How low can the lattice energy of rigid-ion Zn₂PF be, over all crystal structures?

Ions are modelled as classical hard spheres with central point charges: Zn²⁺ of radius 0.6 Å, P³⁻ of radius 2.1 Å and F⁻ of radius 1.35 Å. Two ions that don't overlap have the energy Z_i Z_j/r, with r in Å, so the unit is e²/(4πε₀ Å), about 14.4 eV. The radii only define a model, which needn't reproduce a real compound. Bound E₀, the infimum of the Ewald energy per formula unit over all periodic arrangements with the composition Zn₂PF, at any density and with any cell.

Bounds are rounded outwards (lower ones down, upper ones up), and the separate crystals' energies up. Gaps come from the printed bounds, as does the final percentage saved, which is rounded up.

Onsager spreads each charge over its ion's surface. By Newton's theorem no pair energy changes, and the total with the self-energies Z²/(2R) is a nonnegative field energy. So E₀ ≥ −(8/0.6 + 9/2.1 + 1/1.35)/2 ≈ −(13.3333 + 4.2857 + 0.7407)/2 ≥ −9.18. Shells of like sign may overlap, since that only lowers their repulsion. So the cations' shells can grow by δ if the anions' shrink by δ. The best δ solves 8/(0.6 + δ)² = 9/(2.1 − δ)² + 1/(1.35 − δ)², and δ = 0.59 gives E₀ ≥ −(8/1.19 + 9/1.51 + 1/0.76)/2 ≈ −(6.7227 + 5.9603 + 1.3158)/2 ≥ −7.00.

The contact distances are Zn–Zn 1.2, Zn–P 2.7, Zn–F 1.95, P–P 4.2, P–F 3.45, F–F 2.7, and the radius ratios are 0.29 and 0.44. Each structure type (or its antitype) below has its free parameters tuned within a range and is shrunk until ions touch. Only the nearest shells are listed.
type | P around Zn | F around Zn | touching, to 0.5% | volume (Å³) | E, at most
γ-LiFeO₂ (c/a = 2.47) | 3 at 2.70, 4 at 5.35 | 2 at 2.70, 1 at 3.83 | Zn–P, P–P | 91.1 | −5.600
α-NaFeO₂ (c/a = 3.8) | 3 at 2.70, 1 at 4.13 | 3 at 2.84, 1 at 3.85 | Zn–P, P–P | 81.3 | −5.554
chalcopyrite (c/a = 2.1) | 2 at 2.70, 2 at 4.60 | 2 at 2.42, 2 at 4.76 | Zn–P, P–P | 102 | −5.292
The first is I4₁/amd (origin choice 1) with a = 5.282 and c/a = 2.474, P at (0, 0, 0), F at (0, 0, 1/2), Zn at (0, 0, 0.207). Separate crystals, (1/2) Zn₃P₂ (La₂O₃ type, −9.0217 each) + (1/2) ZnF₂ (rutile type, −2.4443 each), give −5.733, which is lower.
The γ-LiFeO₂ type lies 1.4 above the better smearing bound. No shells overlap in it, so all of that is field energy.

More generally, replace each pair energy by a smooth h_ij(r) that is no larger beyond contact. If the matrix of Fourier transforms ĥ_ij(k) is positive semidefinite, the sum of h over all pairs and self-pairs is a sum of squares over k, so E₀ ≥ −[2h_ZnZn(0) + h_PP(0) + h_FF(0)]/2. A semidefinite program takes h_ij as a Gaussian-smoothed pair energy plus a polynomial in r² times a Gaussian, and interval arithmetic verifies it. Its dual is the relaxed optimum, a set of neighbour shells (uncertified, and counted only above 0.02 neighbours) that no crystal need have. Gaps are relative to the best lattice energy found.
method | P touching Zn | F touching Zn | h_ZnZn(0), h_PP(0), h_FF(0) | lower bound | gap | seconds (per Gaussian width)
ionic radii | – | – | 6.6667, 4.2857, 0.7407 | −9.18 | 60% | –
shifted radii | – | – | 3.361, 5.960, 1.316 | −7.00 | 22% | –
degree 3 | 4.5 | 2.13 | 2.6521, 5.9564, 1.3384 | −6.300 | 9.9% | 0.7
degree 7 | 3.56 | 1.74 | 2.5184, 5.8012, 1.2862 | −6.063 | 5.8% | 0.6
degree 15 | 3.52 | 1.68 | 2.509, 5.803, 1.270 | −6.046 | 5.5% | 0.9
degree 23 | 3.52 | 1.68 | 2.508, 5.803, 1.270 | −6.045 | 5.4% | 2.0
So −6.045 ≤ E₀ ≤ −5.733.

nearest shells | relaxed optimum | γ-LiFeO₂ type
Zn around Zn | 10.9 at 3.49, 4.28 at 4.64 | 2 at 3.40, 4 at 3.90
P around Zn | 3.52 at 2.70, 5.77 at 4.60 | 3 at 2.70, 4 at 5.35
F around Zn | 1.68 at 1.95, 3.96 at 3.77 | 2 at 2.70, 1 at 3.83
P around P | 8.36 at 4.20, 9.37 at 6.03 | 4 at 4.20, 4 at 5.28
F around P | 7.96 at 3.45, 11.6 at 6.13 | 4 at 3.73, 4 at 4.20
F around F | 1.01 at 2.70, 4.72 at 4.36 | 4 at 4.20, 4 at 5.28
Without the hard cores between like charges, the bound falls to −6.282, and the optimum has P–P pairs at 3.93, P–F pairs at 2.90 and F–F pairs at 1.90.

So forming Zn₂PF from the separate crystals above can save at most 5.5% of their lattice energy.